Densest packings on the sodalite net that avoid given separations

The infinite sodalite net has sites (2,1,0), (1,2,0), (2,0,1), (0,2,1), (1,0,2), (0,1,2), repeated with periods (2,2,2), (2,−2,2) and (−2,2,2), with metric R² = x² + y² + z². Each site has an occupation n = 0 or 1. Pairs fall into symmetry classes, and no two particles may form a pair of an excluded class.

class | R² | example | pairs per site
3 | 6 | (1,2,0) to (2,0,1) | 4
4 | 8 | (2,1,0) to (0,1,2) | 2
5 | 10 | (−2,1,0) to (1,2,0) | 4
6 | 12 | (1,2,0) to (−1,0,2) | 4
7 | 14 | (1,2,0) to (−2,0,1) | 8
8′ | 16 | (−3,2,0) to (1,2,0), a site at its midpoint | 1

Bound the greatest density θ of this hard-core gas, over all configurations, when the excluded classes are {3, 4, 5}, {3, 4, 5, 6}, {3, 4, 5, 6, 7} or {3, 4, 5, 6, 7, 8′}.

An inequality that holds in every state of a small cluster can be averaged over all the cluster's symmetry images. That makes it a linear constraint on θ = ⟨n⟩ in any configuration, periodic or not. Below, a, b, c, … are the values on a cluster's sites, in order, and brackets give the classes of their pairs.

Excluding {3, 4, 5}.
On the pair a (1,2,0), b (2,0,1) [excluded], ⟨(1−a)(1−b)⟩ = 1 − 2θ ≥ 0. Hence θ ≤ 1/2.
On the equilateral triangle a (1,2,0), b (2,0,1), c (0,1,2) [all pairs excluded], only one particle fits, so 1 − 3θ ≥ 0. Hence θ ≤ 1/3.
On a (0,1,−2), b (2,0,−1), c (2,−1,0), d (2,1,0), e (1,2,0), f (3,2,0), g (0,2,1), k (1,0,2), l (3,0,2), add these lines, whose means follow the arrows:
  −(b + f + k + l) → −4θ
  bc − eg → 0, in a further class 1, with R² = 2
  kl − cd → 0, in a further class 2, with R² = 4
  fk − ac → 0, in a further class 6, with R² = 12
  gl − cg → 0, in a further class 7, with R² = 14
Over 33 allowed states the least sum is −1, so 1 − 4θ ≥ 0. Hence θ ≤ 1/4.
With particles only at (1,0,−2), (3,0,−2), (1,4,−2), (3,4,−2), (2,0,−1), (2,4,−1), (−1,−2,0), (5,−2,0), (−2,−1,0), (−2,5,0), (0,2,1), (4,2,1), (0,1,2), (4,1,2), (0,3,2), (4,3,2), (0,2,3), (4,2,3), (−1,−2,4), (5,−2,4), (−2,−1,4), (−2,5,4), (2,0,5), (2,4,5), with periods (8,0,0), (0,8,0), (0,0,8) (96-site cell, space group Pm-3n), θ = 1/4 is attained.

Excluding {3, 4, 5, 6}.
On a (1,0,−2), b (2,0,−1), c (0,2,−1), d (1,−2,0), e (2,−1,0), f (1,2,0), g (3,2,0), k (0,2,1), l (0,−1,2), m (1,0,2), o (3,0,2), p (0,1,2), add:
  k + p − 2(b + e + f + g + m + o) → −10θ
  2(be + cf + lm) − (fk + mp) − 4kp → 0, in class 1
  2(fg + mo) − 2(ck + lp) → 0, in class 2
  2(bl + ce) + gp + ko − (bp + ek) − 2(ak + dp) → 0, in class 7
  2(ap + dk) − 2(al + cd) → 0, in a further class 9, with R² = 18
Over 76 allowed states the least sum is −2, so 1 − 5θ ≥ 0. Hence θ ≤ 1/5.
With particles only at (2,0,−3), (1,0,−2), (3,0,−2), (2,0,−1), (0,1,2), (0,3,2), with periods (0,4,0), (6,2,−2), (2,2,6) (30-site cell, space group I4/m), θ = 1/5 is attained.

Excluding {3, 4, 5, 6, 7}.
On a (2,0,−1), b (0,2,−1), c (2,−1,0), d (2,1,0), e (−1,2,0), f (1,2,0), g (3,2,0), k (2,3,0), l (2,0,1), m (0,2,1), o (0,−1,2), p (−1,0,2), r (1,0,2), s (3,0,2), t (0,1,2), u (0,3,2), v (2,0,3), w (0,2,3), add:
  −(a + b + c + e + g + k + o + p + s + u + v + w) → −12θ
  ac + be + gk + op + sv + uw − (df + dl + fm + lr + mt + rt) → 0, in class 1
Over 130 allowed states the least sum is −2, so 1 − 6θ ≥ 0. Hence θ ≤ 1/6.
With particles only at (1,0,2), (3,0,2), with periods (4,0,0), (0,4,0), (0,0,4) (12-site cell, space group P4₂/mmc), θ = 1/6 is attained.

Excluding {3, 4, 5, 6, 7, 8′}. The bound θ ≤ 1/6 still holds.
With particles only at (0,−1,2), (−1,0,2), (1,0,2), (0,1,2), with periods (4,4,0), (4,0,4), (0,4,4) (24-site cell, space group I4/mmm), θ = 1/6 is attained.

excluded classes | sites in the largest cluster that the bound uses | upper bound | packing's density | gap relative to that density
{3, 4, 5} | 9 | 1/4 | 1/4 | 0
{3, 4, 5, 6} | 12 | 1/5 | 1/5 | 0
{3, 4, 5, 6, 7} | 18 | 1/6 | 1/6 | 0
{3, 4, 5, 6, 7, 8′} | 18 | 1/6 | 1/6 | 0